Smearing bounds for an electron gas in two bands

Point charges Z fill space on a rigid background of charge density −3/(4πr_s³), with Coulomb forces, in Hartree units. We bound the ground-state energy per particle, ε, at r_s = 0.2, 1, 10 and 20.

Species | Fixed share | Z | Principal masses | Statistics
A | 0.3 | 1 | 1, 1, 5 | Fermi, two flavours
B | 0.7 | 1 | 8 | Fermi, four flavours

Bounds are rounded outwards (lower ones down, upper ones up), and each species' trial energy is rounded up. Gaps come from the printed numbers.

Following Lieb and Narnhofer, smear each charge over a radius R, with a share Q(y) of it within yR. By Newton's theorem that lowers the repulsion, and with the self-energies Z²α/R added the electrostatic energy is positive. Here α = (1 + ∫₀¹Q²/y² dy)/2. The background costs ZβR²/(2r_s³) more, with β = ∫₀¹y² dQ. The best R = r_s∛(Zα/β) bounds the potential energy by −cZ^(5/3)/r_s, where c = (3/2)∛(α²β).

(a) The density ∝ y(1 + 2y²) has Q = (3/7)y⁴ + (4/7)y⁶, so Q²/y² = (9/49)y⁶ + (24/49)y⁸ + (16/49)y¹⁰. Then 2α = 1 + 9/343 + 8/147 + 16/539 = 12568/11319, and β = 2/7 + 3/7 = 5/7. So ∛(α/β) = 0.9194 and c ≤ 0.9058.

(b) The density ∝ y²(1 + 2y³)(1 − y²) has Q = (28/15)y⁵ − (4/3)y⁷ + (7/3)y⁸ − (28/15)y¹⁰, so Q²/y² = (784/225)y⁸ − (224/45)y¹⁰ + (392/45)y¹¹ + (16/9)y¹² − (2968/225)y¹³ + (49/9)y¹⁴ + (224/45)y¹⁵ − (392/45)y¹⁶ + (784/225)y¹⁸. Then 2α = 1 + 784/2025 − 224/495 + 98/135 + 16/117 − 212/225 + 49/135 + 14/45 − 392/765 + 784/4275 = 22450448/18706545, and β = 4/3 − 28/27 + 28/15 − 14/9 = 82/135. So ∛(α/β) = 0.9960 and c ≤ 0.9038.

(c) The density ∝ (1 + 4y)(1 − y⁵)/y has Q = (21/50)y² + (28/25)y³ − (3/25)y⁷ − (21/50)y⁸, so Q²/y² = (441/2500)y² + (588/625)y³ + (784/625)y⁴ − (63/625)y⁷ − (777/1250)y⁸ − (588/625)y⁹ + (9/625)y¹² + (63/625)y¹³ + (441/2500)y¹⁴. Then 2α = 1 + 147/2500 + 147/625 + 784/3125 − 63/5000 − 259/3750 − 294/3125 + 9/8125 + 9/1250 + 147/12500 = 1354471/975000, and β = 21/100 + 84/125 − 7/75 − 42/125 = 679/1500. So ∛(α/β) = 1.153 and c ≤ 0.9034.

The uniform ball has α = β = 3/5 and c = 9/10, the best of these. Ideal Fermi seas, with the masses' geometric mean, bound the kinetic energy by (0.3 × 0.28958 + 0.7 × 0.068596)/r_s² = 0.13489/r_s². From above, fermions take the best of a Fermi sea, a polarized one and a polarized determinant of Gaussians on a bcc lattice. The species are either mixed but independent, or apart in neutral domains, and the table has each one's energy per particle.

r_s | 0.2 | 1 | 10 | 20
ε ≥, (a) | −1.157 | −0.7710 | −0.08924 | −0.04496
ε ≥, (b) | −1.147 | −0.7690 | −0.08904 | −0.04486
ε ≥, (c) | −1.145 | −0.7686 | −0.08900 | −0.04484
ε ≥, uniform balls | −1.128 | −0.7652 | −0.08866 | −0.04467
A mixed | 5.788 (sea) | −0.0007 (sea) | −0.03777 (crystal) | −0.02212 (crystal)
B mixed | 0.101 (sea) | −0.3546 (crystal) | −0.06551 (crystal) | −0.03481 (crystal)
ε ≤, mixed | 1.808 | −0.2484 | −0.05718 | −0.03100
A apart | 13.986 (sea) | 0.2125 (sea) | −0.04912 (crystal) | −0.03042 (crystal)
B apart | 0.358 (sea) | −0.3662 (crystal) | −0.07279 (crystal) | −0.03884 (crystal)
ε ≤, apart | 4.447 | −0.1925 | −0.06568 | −0.03631
best gap/(0.9/r_s) | 65% | 57% | 26% | 19%

With each species in its own neutral domain, the kinetic bound becomes 0.25476/r_s², so ε ≥ 1.869 at r_s = 0.2. That exceeds the upper bound, so there they don't separate in that way.